Size consistency of a 2-RDM bound: one C–F σ bond and one lone pair of fluoroacetylene with its C2–F bond stretched to 2.15 Å, far from a copy

A. Fluoroacetylene (C₂HF, SMILES C#CF, with its heavy atoms numbered from the left), with its C2–F bond stretched from 1.28 to 2.15 Å. We keep 4 electrons in 3 atom-centred combinations of RHF/cc-pVDZ orbitals, and freeze the other 18. They are 1 = sp(C2→F), 2 = p(F→C2), 3 = px(F).

B is a copy of A, with orbitals 4, 5 and 6.

H = Σ h_pq E_pq + ½ Σ (pq|rs)(E_pq E_rs − δ_qr E_ps), where E_pq = a_p†a_q + b_p†b_q, and a and b annihilate up and down electrons. Our bounds are for this finite model, defined by these rounded integrals, with h_pq = h_qp, (pq|rs) = (qp|rs) = (rs|pq) and all others zero. All energies are in millihartree.
h11 = −1498, h22 = −2748, h33 = −2726, h44 = −1498, h55 = −2748, h66 = −2726, h12 = −64, h45 = −64
(11|11) = 709, (11|22) = 338, (11|33) = 302, (22|22) = 906, (22|33) = 814, (33|33) = 911, (44|44) = 709, (44|55) = 338, (44|66) = 302, (55|55) = 906, (55|66) = 814, (66|66) = 911
(12|12) = 7, (13|13) = 1, (23|23) = 47, (45|45) = 7, (46|46) = 1, (56|56) = 47
(11|12) = −5, (22|12) = −24, (33|12) = −24, (44|45) = −5, (55|45) = −24, (66|45) = −24
(13|23) = −2, (46|56) = −2

A and B are so far apart that they don't interact, but we treat them as one system, with one electron removed, so N = 7. Does the error of a lower bound add over the two, and how cheaply can we bound the energy E of the lowest doublet to within 1, using no density matrix that covers a whole molecule? The variational 2-RDM (two-electron reduced density matrix) lower bound, or bootstrap, is a semidefinite program. Its unknowns are the one- and two-body moments (expectation values), and it minimizes ⟨H⟩ under conditions that the true state meets. The moments that it finds, the minimizer, need not be those of any state. They can be taken real, and averaged over spin rotations, the changes of orbitals' signs that leave H unchanged and a common phase of A's orbitals. For an open shell, averaging over rotations makes the program smaller but the bound weaker. We start with the sum rules ⟨N⟩ = 7, ⟨E_pq N⟩ = 7⟨E_pq⟩ and ⟨S²⟩ = ¾, and with ⟨O†O⟩ ≥ 0 for every O that removes two electrons (the P condition), adds two (Q) or moves one (G). At each step we try further conditions, going on to larger ones, up to a limit, if none gains much. We shortlist them by their results, and from that list keep the cheapest that meets the target, or else the cheapest that gains at least nine tenths as much as the best.

For orbital 1, say, α1 = a1†a1, β1 = b1†b1, α1′ = 1 − α1, n1 = E11, q1 = n1 − 1, S1 is its spin, and s1 projects on single occupation. A configuration lists the number of electrons in each orbital. The upper bound comes from a trial state, here an equal mixture of the two degenerate lowest doublet eigenvectors, at −12204.19. Its main configurations, with their weights rounded down, are 112021 29.7%, 021112 29.7%, 112111 9.9%, 111112 9.9%, 022021 6.2%, 021022 6.2%. Numbers are computed in floating point unless they are called proved. Proved bounds are rounded outwards. Unproved energies and gains can be off by 1 in their last digit, as we round them so that they add up. Working uses the printed numbers, an expectation value given without working uses the unrounded moments, and a 0 may be a small number rounded.

The best way to share the electrons is A with 3 electrons and spin ½, at −5824.90, and B with 4 electrons and spin 0, at −6379.29, or the reverse. On each alone, P, Q and G leave gaps of 0.37 and 0.00, which add up to 0.37. H has no terms that link A and B, so equally good minimizers can differ in the moments that do, and a difference or violation there may cost no energy.

Step 1. P, Q and G give −12274.89, which leaves a gap of 70.70. We show a few of the moments, rounded, in units of 10⁻³. We mostly pick ones that differ a lot from the trial state's, or that a test below depends on.
moment | meaning | trial state | minimizer
s4 | sp(C2→F) of B singly occupied | 524 | 676
q4q6 | excess electrons in sp(C2→F) of B times excess electrons in px(F) of B | −66 | −139
q5q6 | excess electrons in p(F→C2) of B times excess electrons in px(F) of B | 66 | 3
S1·S6 | spin correlation of sp(C2→F) of A and px(F) of B | 0 | −64
S3·S6 | spin correlation of px(F) of A and px(F) of B | 0 | −104
E32² | a pair from p(F→C2) of A to px(F) of A | −3 | −8
E65² | a pair from p(F→C2) of B to px(F) of B | −3 | −8
Against the trial state, the minimizer changes the terms of H that move no electrons by −75.1. Among the others, it saves most on moving a pair from p(F→C2) of A to px(F) of A (−0.2), then a pair from p(F→C2) of B to px(F) of B (−0.2), then a pair from sp(C2→F) of A to p(F→C2) of A (−0.1).

From the trial state to the minimizer, A's mean number of electrons goes 3.5000 → 3.5000, its variance 0.2500 → 0.0209 and its squared spin 0.3750 → 0.5935. A's energy changes by −35.35, and B's by −35.35.

At each step we separately build a bound on each molecule's own energy, and may reserve a numbered test for one of them, even if other kinds of test promise more. To find the other numbered tests, we scan thousands of simple inequalities at the minimizer, and pick a few that it breaks, favouring short ones with a large estimated gain. For contrast, we sometimes add one that it meets.

(1) X = q4 + q5 + q6, the electrons in molecule B less 3, takes integer values, so X² ≥ X.
⟨X⟩ = ⟨q4 + q5 + q6⟩ = −310 + 419 + 390 = 499
⟨X²⟩ = ⟨3 − s4 − s5 − s6 + 2 q4q5 + 2 q4q6 + 2 q5q6⟩ = 3000 − 676 − 516 − 609 + 2(−328) + 2(−139) + 2(3) = 271
⟨½X(X − 1)⟩ = ½(271) − ½(499) = −114, which is impossible. The trial state gives 0.

(2) An orbital that is empty or doubly occupied acts as a spin ½ (Anderson's pseudospin), which adding a pair flips. W = ¼[(n2 − 1)(n6 − 1) + (E26² + E62²)] is a product of the pseudospins of p(F→C2) of A and px(F) of B. It is ¼ or −¾ if neither is singly occupied, and otherwise 0. So W ≤ ¼(1 − s6).
⟨¼(1 − s6) − W⟩ = ⟨¼ − ¼ s6 − ¼ q2q6 − ½ E62²⟩ = 250 − ¼(609) − ¼(336) − ½(0) = 13.75, so it holds. The trial state gives 32.

(3) Let F be the part of H on molecule B.
Diagonalizing it for each number of electrons and spin that can occur there, and rounding down to eighths, shows that F is at least: (0, 0) 0, (1, ½) −2751.375, (2, 0) −4634.375, (2, 1) −4716.375, (3, ½) −5825, (3, 3/2) −5573, (4, 0) −6379.375, (4, 1) −6287.25, (5, ½) −6301.5, (6, 0) −5712.
With X = n4 + n5 + n6 − 4, it follows that F ≥ L = −6379.375 − 554 X. This is a subsystem constraint.
As plain numbers, the minimizer has ⟨F⟩ = −6137.44 and ⟨X⟩ = −0.5, so ⟨F − L⟩ = −6137.44 + 6379.375 + 554(−0.5) = −35.065, which is impossible. The trial state gives 0.28.

Erdahl's T1 condition is ⟨O†O + OO†⟩ ≥ 0 for any sum O of products of three annihilators. The three-body terms cancel. T2 is like T1, but for products of a creator followed by two annihilators. Braces limit O to some orbitals. Three sets in braces give the orbitals for each of O's three factors. Doublet or quartet limits O to that spin. We can ask that a few orbitals have a positive reduced density matrix, with only the electron numbers and spins that the other orbitals can complete. Its higher moments are new unknowns, shared with any other condition on those orbitals.
A condition's cost is its number of Lagrange multipliers: one for an equation or inequality, and r(r + 1)/2 for each spin block with r rows, which makes 2034 for P, Q and G. Its least eigenvalue is that of its matrix at the current minimizer, in the moments' units, with a row for each distinct product of operators. Its gain is the rise in the bound when we add it and solve again. A density matrix has a row for each allowed state. Higher moments are chosen to make the least eigenvalue as large as possible, even where kept conditions share them.
We usually include T1 or T2 on one whole molecule, drawn at random. To search for good orbitals for another condition, we estimate the gains of many choices, solve with up to three of the most promising, and list the best. Other candidates may just take the orbitals of a numbered test. In all we solve with 18 conditions, and list 10.
condition | cost | least eigenvalue | gain
(3) alone | 1 | – | 34.61
(2) alone | 1 | – | 0.00
(1) alone | 1 | – | 56.22
T2 on {2,6}†{1}{2} | 13 | −41 | 0.57
(1) for every choice of orbitals | 20 | – | 56.22
quartet T2 on {1,2,3} | 45 | −25 | 0.88
density matrix of {1,2,6} | 104 | −2.9 | 2.18
doublet T2 on {1,2,6}†{1,2}{1,2,3} | 300 | −42 | 0.27
T1 on {1,4}{2,6}{3,4,5} | 308 | −42 | 1.66
T2 on {1,2,3} | 423 | −43 | 0.93
We keep (1) alone, and the gap falls to 14.48.

Step 2. The unit is now 10⁻⁴.
moment | meaning | trial state | minimizer
s4 | sp(C2→F) of B singly occupied | 5237 | 5788
q4q5 | excess electrons in sp(C2→F) of B times excess electrons in p(F→C2) of B | −4761 | −4225
S1·S2 | spin correlation of sp(C2→F) of A and p(F→C2) of A | −3905 | −4288
S4·S5 | spin correlation of sp(C2→F) of B and p(F→C2) of B | −3905 | −4288
E21² | a pair from sp(C2→F) of A to p(F→C2) of A | 1129 | 728

A's mean number of electrons goes 3.5000 → 3.5000, its variance 0.2500 → 0.2500 and its squared spin 0.3750 → 0.3710. A's energy changes by −7.24, and B's by −7.24.

(4) X = α4 + β4 + α5 − 1 takes integer values, so X(X − 1) ≥ 0.
⟨½X(X − 1)⟩ = ⟨1 − α4 − β4 − α5 + α4β4 + α4α5 + β4α5⟩ = 10000 − 3018 − 3018 − 6998 + 124 + 23 + 2881 = −6, which is impossible. The trial state gives 1.

(5) This tests the amplitude for moving two electrons from sp(C2→F) of B and p(F→C2) of B to px(F) of B with the T2 operators u = b6†a4a5 and v = b4†a4a6, writing (u,v) for ⟨u†v + vu†⟩.
(u,u) = ⟨α4α5β6′ + α4′α5′β6⟩ = ⟨β6 + α4α5 − α4β6 − α5β6⟩ = 7484 + 23 − 2745 − 4773 = −11, which is already impossible
(v,v) = ⟨α4β4′α6 + α4′β4α6′⟩ = ⟨β4 − α4β4 + α4α6 − β4α6⟩ = 3018 − 124 + 2552 − 2745 = 2701
(u,v) = ⟨−a6†b6†b4a5⟩ = −122
For O = 20u + v, (O,O) = 400(−11) + 2701 + 40(−122) = −6579, which is impossible. The trial state gives 1136.

T2′ extends T2 by letting each of its two squares add its own single annihilators, on any of the same orbitals, to O.
We solve with 26 conditions, and list 12. From a long list like this one we also drop some at random, but never the best of all.
condition | cost | least eigenvalue | gain
(5) with any coefficients | 3 | −16 | 0.11
density matrix of {4,5} | 15 | −2.0 | 0.04
(4) for every choice of orbitals | 30 | – | 0.07
T1 on {1,2,3} | 37 | −14 | 0.25
T2 on {4,6}†{4}{5,6} | 46 | −16 | 0.11
density matrix of {3,4,5} | 104 | −7.7 | 2.28
doublet T2 on {3,4,5}†{4,5}{3,4,5} | 300 | −92 | 0.64
T2′ on {5,6}†{4,5,6}{4,5,6} | 321 | −41 | 3.02
T2 on {3,4,5}†{4,5}{3,4,5} | 345 | −92 | 0.64
T1 on {1,4}{2,5}{1,3,4,6} | 355 | −6.7 | 0.40
T2′ on {1,2,3} | 606 | −96 | 3.29
T1 on {1,2,3,4,5} | 875 | −14 | 0.27
We keep T2′ on {5,6}†{4,5,6}{4,5,6}, and the gap falls to 11.46.

Step 3.
moment | meaning | trial state | minimizer
q6 | excess electrons in px(F) of B | 4998 | 7119
s5 | p(F→C2) of B singly occupied | 5237 | 6734
s6 | px(F) of B singly occupied | 5000 | 2872
E54 | an electron from sp(C2→F) of B to p(F→C2) of B | 6951 | 7131
E21² | a pair from sp(C2→F) of A to p(F→C2) of A | 1129 | 400

A's mean number of electrons goes 3.5000 → 3.2908, its variance 0.2500 → 0.2062 and its squared spin 0.3750 → 0.5258. A's energy changes by +106.87, and B's by −118.33.

(6) Let F be the part of H on molecule B.
Diagonalizing it for each number of electrons and spin that can occur there shows that F is at least: (0, 0) 0, (1, ½) −2751.375, (2, 0) −4634.375, (2, 1) −4716.375, (3, ½) −5825, (3, 3/2) −5573, (4, 0) −6379.375, (4, 1) −6287.25, (5, ½) −6301.5, (6, 0) −5712.
With X = n4 + n5 + n6 − 4 and T = S4 + S5 + S6, it follows that F ≥ L = −6380.375 − 254 X + 266 X² + 46 T².
As plain numbers, the minimizer has ⟨F⟩ = −6220.42, ⟨X⟩ = −0.2908, ⟨X²⟩ = 0.2908 and ⟨T²⟩ = 0.2316, so ⟨F − L⟩ = −6220.42 + 6380.375 + 254(−0.2908) − 266(0.2908) − 46(0.2316) ≈ −1.91, which is impossible. The trial state gives 1.03. Mixing in 1.91/2.94 ≈ 65% of the trial state would repair it, so alone it can close at most that much of the gap.

We solve with 12 conditions, and list 8.
condition | cost | least eigenvalue | gain
(6) alone | 1 | – | 0.33
T1 on {1}{1,3}{2,3} | 16 | −10 | 0.16
T1 on {1,2,3} | 37 | −10 | 0.16
density matrix of {1,2,6} | 104 | −11 | 2.06
T2 on {1,2,3}†{1,2}{2,3} | 276 | −83 | 1.72
doublet T2 on {1,2,6}†{1,2}{1,2,6} | 300 | −137 | 0.62
quartet T2 on {1,2,3,4} | 300 | −18 | 0.16
T2′ on {1,2,3} | 606 | −127 | 5.34
The last addition has raised the gain of T2′ on {1,2,3} from 3.29 to 5.34. We keep T2′ on {1,2,3}, and the gap falls to 6.12.

Step 4.
moment | meaning | trial state | minimizer
q1 | excess electrons in sp(C2→F) of A | −4388 | −3740
s4 | sp(C2→F) of B singly occupied | 5237 | 5541
s5 | p(F→C2) of B singly occupied | 5237 | 5644
S1·S3 | spin correlation of sp(C2→F) of A and px(F) of A | −156 | −342
E21 | an electron from sp(C2→F) of A to p(F→C2) of A | 6951 | 6893
Against the trial state, the minimizer changes the terms of H that move no electrons by −8.0. Among the others, it saves most on moving an electron from sp(C2→F) of A to p(F→C2) of A (−0.7).

A's mean number of electrons goes 3.5000 → 3.5352, its variance 0.2500 → 0.2488 and its squared spin 0.3750 → 0.3473. A's energy changes by −22.145, and B's by +16.021.

(7) This tests the amplitude for moving an electron from sp(C2→F) of B to p(F→C2) of B with the T1 operators u = a4b4a5 and v = a4a5b5.
(u,u) = ⟨α4β4α5 + α4′β4′α5′⟩ = ⟨1 − α4 − β4 − α5 + α4β4 + α4α5 + β4α5⟩ = 10000 − 2909 − 2909 − 7006 + 138 + 0 + 2723 = 37
(v,v) = ⟨α4α5β5 + α4′α5′β5′⟩ = ⟨1 − α4 − α5 − β5 + α4α5 + α4β5 + α5β5⟩ = 10000 − 2909 − 7006 − 7006 + 0 + 2723 + 4184 = −14, which is already impossible
(u,v) = ⟨b5†b4 − b5†b4α4 − b5†b4α5⟩ = 3408 − 612 − 2741 = 55
For O = u − v, (O,O) = 37 + (−14) − 2(55) = −87, which is impossible. The trial state gives 2.

We solve with 35 conditions, and list 12.
condition | cost | least eigenvalue | gain
T1 on {4,5} | 3 | −48 | 0.10
density matrix of {4,5} | 15 | −12 | 0.17
T1 on {1,2,3} | 37 | −2.1 | 0.00
T1 on {4,5,6} | 37 | −54 | 0.14
density matrix of {1,2,6} | 104 | −9.1 | 0.53
density matrix of {3,4,5} | 104 | −10 | 1.06
doublet T2 on {4,5,6} | 378 | −38 | 0.04
T2 on {4,5,6} | 423 | −38 | 0.04
density matrix of {1,3,4,5} | 846 | −4.1 | 1.09
T2 on {1,4,5,6}†{4,5,6}{2,4,5,6} | 2130 | −38 | 0.04
T2′ on {3,4,5,6} | 2928 | −52 | 0.54
T2′ on {1,3,4,5,6} | 10455 | −55 | 0.54
We keep the density matrix of {3,4,5}, and the gap falls to 5.06.

In one more step we solve with 6 conditions, but the one that we would keep narrows the gap by only 7%. We stop without it.

In place of our additions, the density matrices of {1,2,3} and {4,5,6} would treat each molecule exactly, cost 208 and leave 0.00. Since H conserves A's number of electrons, we could also fix it with further sum rules, and take the least of the bounds for all possible numbers. For those nearest the trial state's, P, Q and G alone then give −11017.79 for 2, −12204.60 for 3, −12204.60 for 4 and −11017.79 for 5.

Our four additions cost 1032, and fall short of the target. Leaving out each addition in turn would lose 60.04, 3.98, 5.53 and 1.06. For comparison, P, Q and G would leave 67.32 with all of T1 at a cost of 2695, or 65.03 with all of T2′ at a cost of 30201.

For the member of the multiplet with Sz = S, which S₊ annihilates, instead of the average over rotations, P, Q and G alone would cost 5772 and leave an energy gap of 69.39.

For the conditions that we kept, the Lagrange multipliers write H as a constant plus terms with nonnegative expectation values (a sum-of-squares certificate, too long to print). Rounding them and the trial state, checking in exact arithmetic and rounding the result outwards proves −12209.25 ≤ E ≤ −12204.18.
Evaluating the certificate in the trial state shows where the remaining gap is, rounded so as to add up: 0.09 in P, 0.42 in Q, 0.80 in G, 1.08 in T2′ on {5,6}†{4,5,6}{4,5,6}, 2.55 in T2′ on {1,2,3} and 0.12 in the density matrix of {3,4,5}. The other condition has under 0.01.